Magnetization steps of spins 1/2 on a square cupola

All 12 sites have spin s = 1/2. H = Σ J Sᵢ·Sⱼ over 20 bonds:
J = 2 on 1–2, 3–4, 5–6, 7–8, 9–10, 9–12, 10–11, 11–12
J = 1 on 1–8, 1–9, 2–3, 2–9, 3–10, 4–5, 4–10, 5–11, 6–7, 6–11, 7–12, 8–12
Bound the lowest energy E(S) of each total spin. With M the total Sᶻ, which M are provably the ground state's in H − hM?

Bounds on E(S) are rounded outwards (lower ones down, upper ones up), and the largest ε is rounded up. Gaps, steps and percentages come from the printed numbers.

The polarized state has E(6) = 8×0.5 + 12×0.25 = 7. A magnon Σ uᵢS⁻ᵢ lowers this by ε if εuᵢ = Σⱼ J sⱼ(uᵢ − uⱼ). Here Σⱼ J sⱼ is 2 on {1…8} and 3 on {9,10,11,12}, which leads to ε(ε − 3/2)(ε − 5/2)(ε − 3)²(ε − 7/2)(ε² − 4ε + 9/4)²(ε² − (13/2)ε + 7) = 0. The largest ε is the top root of ε² − (13/2)ε + 7, just under 5.1375. Magnons are bosons whose hard cores and SᶻSᶻ repulsion (J > 0) only raise the energy, so E(6 − k) ≥ 7 − 5.1375k, and ε is the saturation field.

For S = 2, split H − 2M into solvable pieces, whose minima add up to a lower bound. S(A) sums the spins on the sites A, and a ⊗ b → c gives the sizes of two spins and of their sum. M′ is a piece's own M:
  S₁·S₂ − M′ is least at 1/2 ⊗ 1/2 → 0: −0.75 − 1×0 = −0.75; likewise S₃·S₄, S₅·S₆ and S₇·S₈
  S₁·S₈ − M′ is least at 1/2 ⊗ 1/2 → 0: −0.75 − 1×0 = −0.75; likewise S₂·S₃, S₄·S₅ and S₆·S₇
  0.5 S(1,2,9)² is least at spin 1/2: 0.5×0.75 = 0.375; likewise S(3,4,10)², S(5,6,11)² and S(7,8,12)²
  2 S(9,11)·S(10,12) − 2M′ is least at 1 ⊗ 1 → 0: 2×(−2) − 2×0 = −4
Bonds in several pieces get their full J: 2×1 = 2 on 1–2 (and bonds equivalent by symmetry). The pieces' fields total 2×1 = 2 on 1…8; 2 on 9, 10, 11, 12. Subtract the squares' s(s+1) terms, 4.5. The sum is −4×0.75 − 4×0.75 + 4×0.375 − 4 − 4.5 = −13, so at M = S, E(S) ≥ −13 + 2S.

A moment bound minimizes ⟨H⟩ requiring only ⟨O†O⟩ ≥ 0 for spin polynomials O of a given degree (at degree 3, scalars and vectors on connected sites), and that S² acts as S(S+1) in the moments used. From degree 2 it also uses two facts about a sector's lowest state: ⟨[H, Sᵢ·Sⱼ×Sₖ]⟩ = 0, and ⟨[O, [H, O]]⟩ ≥ 0 for O = Σ c Sᵢ·Sⱼ. At S = 2 the sizes are 12 (<0.1 s), 224 (0.3 s) and 825 (1 s) moments. Certified bounds on E(S), with the pieces retuned for each S:
S | multiplets | magnons ≥ | pieces ≥ | degree 1 ≥ | degree 2 ≥ | degree 3 ≥ | trial ≤
5 | 11 | 1.862 | 1.500 | −6.079 | 1.862 | 1.862 | 1.863
4 | 54 | −3.275 | −2.000 | −9.303 | −1.741 | −1.511 | −1.443
3 | 154 | −8.413 | −5.500 | −11.882 | −4.905 | −4.614 | −4.427
2 | 275 | −13.550 | −9.000 | −13.816 | −7.505 | −7.233 | −7.089
1 | 297 | −18.688 | −11.000 | −15.106 | −9.243 | −9.086 | −9.049
0 | 132 | −23.825 | −11.000 | −15.751 | −10.255 | −10.249 | −10.248

Relative to the spectrum's width, about 7 + 10.248 = 17.248, the worst gaps to the trial energies are 79% for magnons (at S = 0), 11% for pieces (at S = 1), 46% for degree 1 (at S = 5), 2.8% for degree 2 (at S = 3) and 1.1% for degree 3 (at S = 3).

M = S is lowest wherever its trial energy − hS is below the lower bound − hS′ of every other spin S′. That proves these steps below saturation:
  M = 0 between h = 0 and −9.086 + 10.248 = 1.162
  M = 1 between h = −9.049 + 10.249 = 1.2 and −7.233 + 9.049 = 1.816
  M = 2 between h = −7.089 + 9.086 = 1.997 and −4.614 + 7.089 = 2.475
  M = 3 between h = −4.427 + 7.233 = 2.806 and −1.511 + 4.427 = 2.916
  M = 4 between h = −1.443 + 4.614 = 3.171 and 1.862 + 1.443 = 3.305
  M = 5 between h = 1.863 + 1.511 = 3.374 and 7 − 1.863 = 5.137
The widest of these, at 5/6 of the full M, spans 34% of the saturation field.